Two-electron density-matrix bounds for cyanogen (NCCN) with C1–C2 at 2.3 Å, (14e, 12o)

The model geometry is linear, with these bond lengths in Å: C1–N1, C2–N2 1.15; C1–C2 1.38. From there C1–C2 is set to 2.3 Å, the pieces moving rigidly. H is the Coulomb Hamiltonian of 14 electrons in the 12 natural orbitals of a ¹Ag CASSCF/cc-pVDZ solution, with 6 inner orbitals (3 ag, 3 b₁u) kept full. This finite model is defined by its integrals in double precision, and its lower bounds say nothing about the continuum.

Orbitals (D2h labels; main atomic weights):
1 (ag): σ(C–N, C–C); N 2p 63%, N 2s 21%
2 (b₁u): mixed σ; N 2p 59%, N 2s 22%
3 (b₂u), 4 (b₃u): π(C–N, C–C); N 2p 51%, C 2p 49%
5 (b₂g), 6 (b₃g): π(C–N); N 2p 56%, C 2p 44%
7 (ag): σ(C1–C2); C 2p 56%, C 2s 36%
8 (b₁u): σ*(C1–C2); C 2s 46%, C 2p 41%
9 (b₂u), 10 (b₃u): π*(C–N); C 2p 51%, N 2p 49%
11 (b₂g), 12 (b₃g): π*(C–N, C–C); C 2p 56%, N 2p 44%

The determinant Φ with occupations |222222200000⟩ lies at −184.3838 hartree. E is H's lowest singlet eigenvalue, in millihartree (mEh) from there, and −E will be called the correlation energy. How closely does each positivity condition bound E, and what does it forbid?

Energy bounds are rounded outwards (lower ones down, upper ones up). The gaps and percentages that follow come from the printed numbers, and are rounded down where marked ≥.

⟨H⟩ is linear in the one- and two-electron density matrices (the moments), so its minimum under conditions that every state obeys is a lower bound, here certified in interval arithmetic. The minimizing moments are called the optimum. With annihilators a, occupations n = a†a and their total N, ⟨B†B⟩ ≥ 0 for any linear combination B of monomials aa (D), a†a† (Q) or a†a (G). For aaa (T1) or a†aa (T2), the three-electron terms cancel in ⟨B†B + BB†⟩ ≥ 0. The moments are spin-invariant, and obey the sum rules ⟨X(N − 14)⟩ = ⟨XS_z⟩ = 0 for X = 1 or a†a. So the 14 electrons form 28 singlet and 63 triplet pairs, and the 10 holes 15 and 30. The 798 distinct moments fill blocks of these sizes.
operators | Ag | B₁g | B₂g | B₃g | Au | B₁u | B₂u | B₃u
D, Q, spin 0 | 18 | 8 | 8 | 8 | 8 | 12 | 8 | 8
D, Q, spin 1 | 6 | 8 | 8 | 8 | 8 | 12 | 8 | 8
G, spin 0 | 24 | 16 | 16 | 16 | 16 | 24 | 16 | 16
G, spin 1 | 24 | 16 | 16 | 16 | 16 | 24 | 16 | 16
T1, spin 1/2 | 74 | 64 | 74 | 74 | 64 | 74 | 74 | 74
T1, spin 3/2 | 26 | 32 | 26 | 26 | 32 | 26 | 26 | 26
T2, spin 1/2 | 224 | 192 | 224 | 224 | 192 | 224 | 224 | 224
T2, spin 3/2 | 100 | 96 | 100 | 100 | 96 | 100 | 100 | 100

H couples Φ by V = 167 mEh to a function with occupations |222222020000⟩ that lies Δ = 464 above it, so those two alone reach about Δ/2 − √(V² + Δ²/4) = −54. Full CI (21,588 ¹Ag functions) gives a state Ψ with the leading weights |222222200000⟩ 0.751, |222222020000⟩ 0.078, |222112200110⟩ 0.014, |221221201001⟩ 0.014, |222211201100⟩ 0.0048, |221122201100⟩ 0.0045 and occupations 1.974, 1.967, 1.928, 1.928, 1.925, 1.925, 1.797, 0.244, 0.082, 0.082, 0.074, 0.074. Ψ proves E ≤ −281.57 and is numerically exact, so a lower bound's gap to that is its own slack. Among cheaper upper bounds, CISD (102 functions) gives −233, CISDT (706 functions) gives −239 and CISDTQ (3,227 functions) gives −276.3.

In the ladder, Pauli caps each spin orbital at one electron. An eigenvalue is the least value of a condition's mean square over B with coefficients of norm 1, and the last column has those below −10⁻⁵ of the next two conditions, at each optimum.
conditions | E ≥ | gap | gap over −E | seconds | eigenvalues
D | −17442 | 17160.43 | 6095% | 0.2 | Q −6.0, G −42
D+Pauli | −15449 | 15167.43 | 5387% | 0.2 | Q −1.0, G −11
DQ | −5245 | 4963.43 | 1763% | 0.3 | G −4.0, T1 −0.50
DG | −365.0 | 83.43 | 30% | 0.3 | Q −0.17, T1 −0.15
DQG | −326.2 | 44.63 | 16% | 0.4 | T1 −0.027, T2 −0.030
DQG+T1 | −304.5 | 22.93 | 8.1% | 1.3 | T2 −0.011
DQG+T2 | −285.50 | 3.93 | 1.4% | 11 | –
DQG+T1+T2 | −285.50 | 3.93 | 1.4% | 11 | –

D alone lets orbital 1 [σ(C–N, C–C)] hold 6.36 electrons, and Pauli closes 12% of the D gap.

The D+Pauli optimum violates Q, for example on orbitals 1 [σ(C–N, C–C)] and 5 [π(C–N)]. For B = a†₁↑a†₅↑, B†B = (1−n₁↑)(1−n₅↑) = 1 − n₁↑ − n₅↑ + n₁↑n₅↑ has the mean 0.001 in Ψ, but −0.744 in that optimum. In all, Q closes 67% of the D+Pauli gap. Imposing this inequality alone gains next to nothing. All of Q on these 2 orbitals gains next to nothing.

The DQ optimum violates G, for example on orbitals 3 [π(C–N, C–C)], 6 [π(C–N)], 10 [π*(C–N)] and 11 [π*(C–N, C–C)]. Take B₁ = a†₃↑a₆↑ and B₂ = a†₁₀↑a₁₁↑.
rounded mean of | Ψ | DQ
B₁†B₁ = (1−n₃↑)n₆↑ = n₆↑ − n₃↑n₆↑ | 0.035 | −0.236
B₂†B₂ = (1−n₁₀↑)n₁₁↑ = n₁₁↑ − n₁₀↑n₁₁↑ | 0.035 | −0.286
B₁†B₂ = a†₆↑a₃↑a†₁₀↑a₁₁↑ = a†₆↑a†₁₀↑a₁₁↑a₃↑ | 0.002 | 1.088
The last column's −0.286 for B₂ is already impossible, and the cross term makes it worse. For B = B₁ − B₂, ⟨B†B⟩ = −0.236 − 0.286 − 2×1.088 = −2.698, against 0.066 in Ψ. In all, G closes 99.1% of the DQ gap. Imposing this 2×2 block alone gains next to nothing. All of G on these 4 orbitals gains next to nothing.

The DG optimum violates Q, for example on orbitals 7 [σ(C1–C2)] and 8 [σ*(C1–C2)]. For B = a†₇↑a†₈↑, B†B = (1−n₇↑)(1−n₈↑) = 1 − n₇↑ − n₈↑ + n₇↑n₈↑ has the mean 0.006 in Ψ, but −0.042 in that optimum. In all, Q closes 47% of the DG gap. Imposing this inequality alone gives E ≥ −359.2, or 15% of the gain from Q. All of Q on these 2 orbitals gives E ≥ −357.4, or 20% of that gain.

The DQG optimum violates T1, for example on orbitals 7 [σ(C1–C2)], 8 [σ*(C1–C2)] and 10 [π*(C–N)]. For B = a₁₀↑a₈↑a₇↑ (braces are anticommutators), {B†, B} = n₇↑n₈↑n₁₀↑ + (1−n₇↑)(1−n₈↑)(1−n₁₀↑) = 1 − n₇↑ − n₈↑ − n₁₀↑ + n₇↑n₈↑ + n₇↑n₁₀↑ + n₈↑n₁₀↑ has the mean 0.006 in Ψ, but −0.008 in that optimum. In all, T1 closes 49% of the DQG gap. Imposing this inequality alone gains next to nothing. All of T1 on these 3 orbitals gains next to nothing.

The DQG optimum violates T2, for example on orbitals 6 [π(C–N)], 7 [σ(C1–C2)] and 8 [σ*(C1–C2)]. For B = a†₆↓a₈↑a₇↓, {B†, B} = (1−n₆↓)n₇↓n₈↑ + n₆↓(1−n₇↓)(1−n₈↑) = n₆↓ − n₆↓n₇↓ − n₆↓n₈↑ + n₇↓n₈↑ has the mean 0.008 in Ψ, but −0.007 in that optimum. In all, T2 closes 91% of the DQG gap. Imposing this inequality alone gains next to nothing. All of T2 on these 3 orbitals gains next to nothing.

The DQG+T1 optimum violates T2, for example on orbitals 1 [σ(C–N, C–C)], 3, 4 [π(C–N, C–C)], 7 [σ(C1–C2)], 8 [σ*(C1–C2)] and 11, 12 [π*(C–N, C–C)]. Take B₁ = a†₃↓a₁₂↑a₇↑, B₂ = a†₄↓a₁₁↑a₇↑, B₃ = a†₇↓a₈↑a₇↑ and B₄ = a†₁↓a₈↑a₇↑.
rounded mean of | Ψ | DQG+T1
{B₁†, B₁} = (1−n₃↓)n₇↑n₁₂↑ + n₃↓(1−n₇↑)(1−n₁₂↑) = n₃↓ − n₃↓n₇↑ − n₃↓n₁₂↑ + n₇↑n₁₂↑ | 0.1029 | 0.1043
{B₂†, B₂} = (1−n₄↓)n₇↑n₁₁↑ + n₄↓(1−n₇↑)(1−n₁₁↑) | 0.1029 | 0.1043
{B₃†, B₃} = n₇↑(1−n₇↓)n₈↑ + (1−n₇↑)n₇↓(1−n₈↑) | 0.0141 | 0.0118
{B₄†, B₄} = (1−n₁↓)n₇↑n₈↑ + n₁↓(1−n₇↑)(1−n₈↑) | 0.0077 | 0.0030
{B₁†, B₂} = −[n₇↑ + (1−n₇↑)]a†₄↓a†₁₂↑a₁₁↑a₃↓ = −a†₄↓a†₁₂↑a₁₁↑a₃↓ | 0.0056 | 0.0093
{B₁†, B₃} = −[n₇↑ + (1−n₇↑)]a†₇↓a†₁₂↑a₈↑a₃↓ = −a†₇↓a†₁₂↑a₈↑a₃↓ | −0.0158 | −0.0220
{B₁†, B₄} = −[n₇↑ + (1−n₇↑)]a†₁↓a†₁₂↑a₈↑a₃↓ = −a†₁↓a†₁₂↑a₈↑a₃↓ | −0.0019 | −0.0012
{B₂†, B₃} = −[n₇↑ + (1−n₇↑)]a†₇↓a†₁₁↑a₈↑a₄↓ = −a†₇↓a†₁₁↑a₈↑a₄↓ | −0.0158 | −0.0220
{B₂†, B₄} = −[n₇↑ + (1−n₇↑)]a†₁↓a†₁₁↑a₈↑a₄↓ = −a†₁↓a†₁₁↑a₈↑a₄↓ | −0.0019 | −0.0012
{B₃†, B₄} = −[n₇↑n₈↑ − (1−n₇↑)(1−n₈↑)]a†₁↓a₇↓ = (1 − n₇↑ − n₈↑)a†₁↓a₇↓ | 0.0013 | 0.0050
For B = B₁ + B₂ + 4B₃ − 4B₄, the last column gives ⟨B†B + BB†⟩ = 0.1043 + 0.1043 + 16×0.0118 + 16×0.0030 + 2×0.0093 − 8×0.0220 + 8×0.0012 − 8×0.0220 + 8×0.0012 − 32×0.0050 = −0.0288, against 0.3018 in Ψ. In all, T2 closes 83% of the DQG+T1 gap. Imposing this 4×4 block alone gains next to nothing. All of T2 on these 7 orbitals gains next to nothing.

The optima's moments, here and above, are uncertified. In this selection, n with no arrow counts both spins, and S is an orbital's spin.
rounded mean of | Ψ | DQG+T1+T2 | DQG+T1 | DQG | DQ
n₁ | 1.974 | 1.971 | 1.966 | 1.956 | 1.494
n₂ | 1.967 | 1.963 | 1.954 | 1.946 | 1.577
n₃, n₄ | 1.928 | 1.925 | 1.913 | 1.899 | 1.035
n₅, n₆ | 1.925 | 1.921 | 1.905 | 1.893 | 1.030
n₇ | 1.797 | 1.795 | 1.797 | 1.784 | 1.440
n₈ | 0.244 | 0.252 | 0.293 | 0.360 | 1.357
n₉, n₁₀ | 0.082 | 0.087 | 0.096 | 0.100 | 1.000
n₁₁, n₁₂ | 0.074 | 0.077 | 0.081 | 0.085 | 1.000
a†₈↑a†₈↓a₇↓a₇↑ | −0.275 | −0.272 | −0.269 | −0.273 | −0.317
a†₁₀↑a†₁₀↓a₅↓a₅↑ | −0.071 | −0.072 | −0.075 | −0.076 | 0.489
a†₉↑a†₉↓a₃↓a₃↑ | −0.067 | −0.068 | −0.071 | −0.064 | −0.499
S₉·S₁₂ | −0.015 | −0.015 | −0.018 | −0.024 | 0.589
S₃·S₆ | −0.013 | −0.014 | −0.014 | −0.014 | 0.539

So −285.50 ≤ E ≤ −281.57. CISD provably holds at least 233/326.2 ≥ 71.4% of the correlation energy by DQG, and 233/285.50 ≥ 81.6% by DQG+T1+T2.